Testing a trial state with one node for a well between two plateaus

(a) A particle on the line has H = −d²/dx² + V with V = 12 tanh⁴x + 2 tanh³x (ħ²/2m = 1). E₀ < E₁ < … are its levels. Put t = tanh x ∈ (−1, 1), so that t′ = 1 − t² and V = 12t⁴ + 2t³, which tends to 10 on the left and 14 on the right. The state ψ = (1/3 + t)φ with φ = sech²x has as many nodes as the eigenfunction of E₁, and mean energy C. Prove or refute the claim E₁ ≤ C.
(b) A particle on the line has H = −d²/dx² + V with V = 36 tanh⁴x + 2 tanh³x (ħ²/2m = 1). Put t = tanh x ∈ (−1, 1), so that t′ = 1 − t² and V = 36t⁴ + 2t³, which tends to 34 on the left and 38 on the right. The state ψ = (1/4 + t)φ with φ = sech⁴x has as many nodes as the eigenfunction of E₁, and mean energy C. The rest is as in (a).

Bounds are rounded outwards (lower ones down, upper ones up), and C is rounded towards E₁. Gaps and percentages come from the rounded numbers as printed.

(a) The variational principle covers the trial state only if it is orthogonal to the exact lowest state. Here ψ′/φ = −3t² − 2t/3 + 1. Averaging over the normalized φ², (n + 4)⟨tⁿ⁺¹⟩ = n⟨tⁿ⁻¹⟩, so ⟨t⟩ = 0, ⟨t²⟩ = 1/5, ⟨t³⟩ = 0, ⟨t⁴⟩ = 3/35, ⟨t⁵⟩ = 0 and ⟨t⁶⟩ = 1/21. Then
  norm = ⟨t² + 2t/3 + 1/9⟩ = 1/5 + 1/9 = 14/45
  kinetic = ⟨9t⁴ + 4t³ − 50t²/9 − 4t/3 + 1⟩ = 27/35 − 10/9 + 1 = 208/315
  potential = ⟨12t⁶ + 10t⁵ + 8t⁴/3 + 2t³/9⟩ = 4/7 + 8/35 = 4/5
so C = (208/315 + 4/5)/(14/45) = 230/49 < 4.694.

The Rosen–Morse potential V₀ = 12t² + t has levels eₙ = 12 − (3 − n)² − (1/4)/(3 − n)² while 3 − n > √2/2, and a continuum from 11. Since
  V − V₀ + 37/12 = 12t⁴ + 2t³ − 12t² − t + 37/12 = 12(t² + t/12 − 1/2)² + (1/12)(t + 1)(1 − t) ≥ 0
min–max gives E₁ ≥ 127/16 − 37/12 = 233/48. That exceeds C, so the claim is false.

A second Ritz value is always an upper bound. Take φ = e^(−x/4) sech²x and the orthogonal χ = (t + 1/8)φ. Matrix elements are taken as (g, Hh) = ∫(g′h′ + Vgh). Averaging over the normalized φ², (n + 4)⟨tⁿ⁺¹⟩ = n⟨tⁿ⁻¹⟩ − (1/2)⟨tⁿ⟩, so ⟨t⟩ = −1/8, ⟨t²⟩ = 17/80, ⟨t³⟩ = −19/320, ⟨t⁴⟩ = 61/640, ⟨t⁵⟩ = −73/2048 and ⟨t⁶⟩ = 225/4096. Then
  (φ, Hφ) = ⟨12t⁴ + 2t³ + 4t² + t + 1/16⟩ = 183/160 − 19/160 + 17/20 − 1/8 + 1/16 = 29/16
  (φ, Hχ) = ⟨12t⁵ + 7t⁴/2 + 25t³/4 + 7t²/4 − 29t/16 − 31/128⟩ = −219/512 + 427/1280 − 95/256 + 119/320 + 29/128 − 31/128 = −279/2560
  (χ, Hχ) = ⟨12t⁶ + 5t⁵ + 155t⁴/16 + 97t³/32 − 89t²/16 − 31t/32 + 961/1024⟩ = 675/1024 − 365/2048 + 1891/2048 − 1843/10240 − 1513/1280 + 31/256 + 961/1024 = 11283/10240
  ‖χ‖² = ⟨t² + t/4 + 1/64⟩ = 17/80 − 1/32 + 1/64 = 63/320
The Ritz values solve (E − 29/16)(E − 3761/672) = 8649/143360, so E₀ ≤ 4979/1344 − √((2543/1344)² + 8649/143360) < 1.797 and E₁ ≤ 4979/1344 + √((2543/1344)² + 8649/143360) < 5.613.

So 4.854 ≤ E₁ ≤ 5.613, a gap of 20% of the spacing E₁ − E₀ (3.84). Numerically (uncertified) E₁ ≈ 5.5795. On the same scale the lower bound misses it by 19%, and the upper by 0.87%.

(b) Here ψ′/φ = −5t² − t + 1. Averaging over the normalized φ², (n + 8)⟨tⁿ⁺¹⟩ = n⟨tⁿ⁻¹⟩, so ⟨t⟩ = 0, ⟨t²⟩ = 1/9, ⟨t³⟩ = 0, ⟨t⁴⟩ = 1/33, ⟨t⁵⟩ = 0 and ⟨t⁶⟩ = 5/429. Then
  norm = ⟨t² + t/2 + 1/16⟩ = 1/9 + 1/16 = 25/144
  kinetic = ⟨25t⁴ + 10t³ − 9t² − 2t + 1⟩ = 25/33 − 1 + 1 = 25/33
  potential = ⟨36t⁶ + 20t⁵ + 13t⁴/4 + t³/8⟩ = 60/143 + 13/132 = 889/1716
so C = (25/33 + 889/1716)/(25/144) = 2388/325 < 7.35.

The Rosen–Morse potential V₀ = 99t²/4 + 9t/10 has levels eₙ = 99/4 − (9/2 − n)² − (81/400)/(9/2 − n)² while 9/2 − n > 3√5/10, and a continuum from 477/20. Since
  V − V₀ + 9/2 = 36t⁴ + 2t³ − 99t²/4 − 9t/10 + 9/2 = 36(t² + t/36 − 7/20)² + (1/9)(t − 9/10)² + 14t²/45 ≥ 0
min–max gives E₁ ≥ 61169/4900 − 9/2 = 39119/4900. That exceeds C, so the claim is false.

Take φ = sech⁴x and the orthogonal χ = tφ. Averaging over the normalized φ², (n + 8)⟨tⁿ⁺¹⟩ = n⟨tⁿ⁻¹⟩, so ⟨t⟩ = 0, ⟨t²⟩ = 1/9, ⟨t³⟩ = 0, ⟨t⁴⟩ = 1/33, ⟨t⁵⟩ = 0 and ⟨t⁶⟩ = 5/429. Then
  (φ, Hφ) = ⟨36t⁴ + 2t³ + 16t²⟩ = 12/11 + 16/9 = 284/99
  (φ, Hχ) = ⟨36t⁵ + 2t⁴ + 20t³ − 4t⟩ = 2/33
  (χ, Hχ) = ⟨36t⁶ + 2t⁵ + 25t⁴ − 10t² + 1⟩ = 60/143 + 25/33 − 10/9 + 1 = 1372/1287
  ‖χ‖² = ⟨t²⟩ = 1/9
The Ritz values solve (E − 284/99)(E − 1372/143) = 4/121, so E₀ ≤ 8020/1287 − √((4328/1287)² + 4/121) < 2.87 and E₁ ≤ 8020/1287 + √((4328/1287)² + 4/121) < 9.60.

So 7.98 ≤ E₁ ≤ 9.60, a gap of 24% of the spacing E₁ − E₀ (6.65). Numerically (uncertified) E₁ ≈ 9.471. On the same scale the lower bound misses it by 22%, and the upper by 1.9%.